Completing the square for a well between two plateaus

(a) A particle on the line has H = −d²/dx² + V with V = 12 tanh⁴x + 2 tanh²x + tanh x (ħ²/2m = 1). E₀ is its lowest energy. Bound E₀ from below by factorizing H, and from above by a trial state.
(b) As in (a), with V = 12 tanh⁴x + 4 tanh²x + tanh x.
(c) As in (a), with V = 12 tanh⁴x + 9 tanh²x + tanh x.

Bounds are rounded outwards (lower ones down, upper ones up). Gaps, and the percentages by which bounds miss, come from the rounded numbers as printed.

(a) Put t = tanh x ∈ (−1, 1), so that t′ = 1 − t² and V = 12t⁴ + 2t² + t, which tends to 13 on the left and 15 on the right.

For real W(x), integrating ‖ψ′ + Wψ‖² by parts gives H = A†A + U, with A = d/dx + W and U = V + W′ − W². As A†A ≥ 0, E₀ ≥ inf U, and a number lies under U if the difference can be written with no negative term.

With W = at, U = 12t⁴ + (−a² − a + 2)t² + t + a, and inf U is largest near a = 1.96. For W = 2t,
  W′ = 2 − 2t² and W² = 4t²
  U = 12t⁴ − 4t² + t + 2
  U − 6/5 = 12t⁴ − 4t² + t + 4/5 = 12(t² − 1/5)² + (4/5)(t + 5/8)² + 3/400 ≥ 0
so E₀ ≥ 6/5 = 1.2.

With W = bt³ + at, U = −b²t⁶ + (−2ab − 3b + 12)t⁴ + (−a² − a + 3b + 2)t² + t + a, and inf U is largest near a = 1.90 and b = 1.47. For W = 4t³/3 + 2t,
  W′ = −4t⁴ + 2t² + 2 and W² = 16t⁶/9 + 16t⁴/3 + 4t²
  U = −16t⁶/9 + 8t⁴/3 + t + 2
  U − 59/36 = −16t⁶/9 + 8t⁴/3 + t + 13/36 = (t + 1/2)²[(16/9)(t + 1)(1 − t)(t − 1/2)² + 1] ≥ 0
so E₀ ≥ 59/36 > 1.638.

Upper bound. The mean energy of any trial state is at least E₀. Take ψ = φ = e^(−x/4) (sech x)^(11/4), so that ψ′/φ = −11t/4 − 1/4. Averaging over the normalized φ², (n + 11/2)⟨tⁿ⁺¹⟩ = n⟨tⁿ⁻¹⟩ − (1/2)⟨tⁿ⟩, so ⟨t⟩ = −1/11, ⟨t²⟩ = 23/143 and ⟨t⁴⟩ = 1/17. Then
  kinetic = ⟨121t²/16 + 11t/8 + 1/16⟩ = 253/208 − 1/8 + 1/16 = 15/13
  potential = ⟨12t⁴ + 2t² + t⟩ = 12/17 + 46/143 − 1/11 = 207/221
and E₀ ≤ 15/13 + 207/221 = 462/221 < 2.091.

So 1.638 ≤ E₀ ≤ 2.091, a gap of 21% of the zero-point energy (2.17). Numerically (uncertified) E₀ ≈ 2.0713. On the same scale the lower bounds 1.200 and 1.638 miss it by 40% and 20%, and the upper by 0.91%. In the numerical state, and for the last W, ⟨A†A⟩ makes up 8% of E₀ − 59/36 and ⟨U − 59/36⟩ the other 92%.

(b) Put t = tanh x ∈ (−1, 1), so that t′ = 1 − t² and V = 12t⁴ + 4t² + t, which tends to 15 on the left and 17 on the right.

With W = at, U = 12t⁴ + (−a² − a + 4)t² + t + a, and inf U is largest near a = 2.23. For W = 2t,
  W′ = 2 − 2t² and W² = 4t²
  U = 12t⁴ − 2t² + t + 2
  U − 25/16 = 12t⁴ − 2t² + t + 7/16 = 12(t² − 1/8)² + (t + 1/2)² ≥ 0
so E₀ ≥ 25/16 > 1.56.

With W = bt³ + at, U = −b²t⁶ + (−2ab − 3b + 12)t⁴ + (−a² − a + 3b + 4)t² + t + a, and inf U is largest near a = 2.21 and b = 1.39. For W = 5t³/4 + 9t/4,
  W′ = −15t⁴/4 + 3t²/2 + 9/4 and W² = 25t⁶/16 + 45t⁴/8 + 81t²/16
  U = −25t⁶/16 + 21t⁴/8 + 7t²/16 + t + 9/4
  U − 251/128 = −25t⁶/16 + 21t⁴/8 + 7t²/16 + t + 37/128 = (t + 1/2)²[(t − 1/2)²[(25/16)(t + 1)(1 − t) + 9/32] + 11/128] + (351/256)(t + 1/3)² ≥ 0
so E₀ ≥ 251/128 > 1.96.

Upper bound. Take ψ = φ = e^(−x/5) sech³x, so that ψ′/φ = −3t − 1/5. Averaging over the normalized φ², (n + 6)⟨tⁿ⁺¹⟩ = n⟨tⁿ⁻¹⟩ − (2/5)⟨tⁿ⟩, so ⟨t⟩ = −1/15, ⟨t²⟩ = 11/75 and ⟨t⁴⟩ = 281/5625. Then
  kinetic = ⟨9t² + 6t/5 + 1/25⟩ = 33/25 − 2/25 + 1/25 = 32/25
  potential = ⟨12t⁴ + 4t² + t⟩ = 1124/1875 + 44/75 − 1/15 = 2099/1875
and E₀ ≤ 32/25 + 2099/1875 = 4499/1875 < 2.40.

So 1.96 ≤ E₀ ≤ 2.40, a gap of 18% of the zero-point energy (2.45). Numerically (uncertified) E₀ ≈ 2.386. On the same scale the lower bounds 1.56 and 1.96 miss it by 34% and 17%, and the upper by 0.57%. In the numerical state, and for the last W, ⟨A†A⟩ makes up 8% of E₀ − 251/128 and ⟨U − 251/128⟩ the other 92%.

(c) Put t = tanh x ∈ (−1, 1), so that t′ = 1 − t² and V = 12t⁴ + 9t² + t, which tends to 20 on the left and 22 on the right.

With W = at, U = 12t⁴ + (−a² − a + 9)t² + t + a, and inf U is largest near a = 2.89. For W = 3t,
  W′ = 3 − 3t² and W² = 9t²
  U = 12t⁴ − 3t² + t + 3
  U − 29/12 = 12t⁴ − 3t² + t + 7/12 = 12(t² − 1/6)² + (t + 1/2)² ≥ 0
so E₀ ≥ 29/12 > 2.4166.

With W = bt + a, U = 12t⁴ + (−b² − b + 9)t² + (1 − 2ab)t + b − a², and inf U is largest near a = 0.163 and b = 3.06. For W = 3t + 1/6,
  W′ = 3 − 3t² and W² = 9t² + t + 1/36
  U = 12t⁴ − 3t² + 107/36
  U − 111/40 = 12t⁴ − 3t² + 71/360 = 12(t² − 1/8)² + 7/720 ≥ 0
so E₀ ≥ 111/40 = 2.775.

Upper bound. Take ψ = φ = e^(−x/6) (sech x)^(7/2), so that ψ′/φ = −7t/2 − 1/6. Averaging over the normalized φ², (n + 7)⟨tⁿ⁺¹⟩ = n⟨tⁿ⁻¹⟩ − (1/3)⟨tⁿ⟩, so ⟨t⟩ = −1/21, ⟨t²⟩ = 8/63 and ⟨t⁴⟩ = 197/5103. Then
  kinetic = ⟨49t²/4 + 7t/6 + 1/36⟩ = 14/9 − 1/18 + 1/36 = 55/36
  potential = ⟨12t⁴ + 9t² + t⟩ = 788/1701 + 8/7 − 1/21 = 2651/1701
and E₀ ≤ 55/36 + 2651/1701 = 20999/6804 < 3.0863.

So 2.7750 ≤ E₀ ≤ 3.0863, a gap of 10% of the zero-point energy (3.11). Numerically (uncertified) E₀ ≈ 3.07941. On the same scale the lower bounds 2.4166 and 2.7750 miss it by 21% and 9.8%, and the upper by 0.22%. In the numerical state, and for the last W, ⟨A†A⟩ makes up 11% of E₀ − 111/40 and ⟨U − 111/40⟩ the other 89%.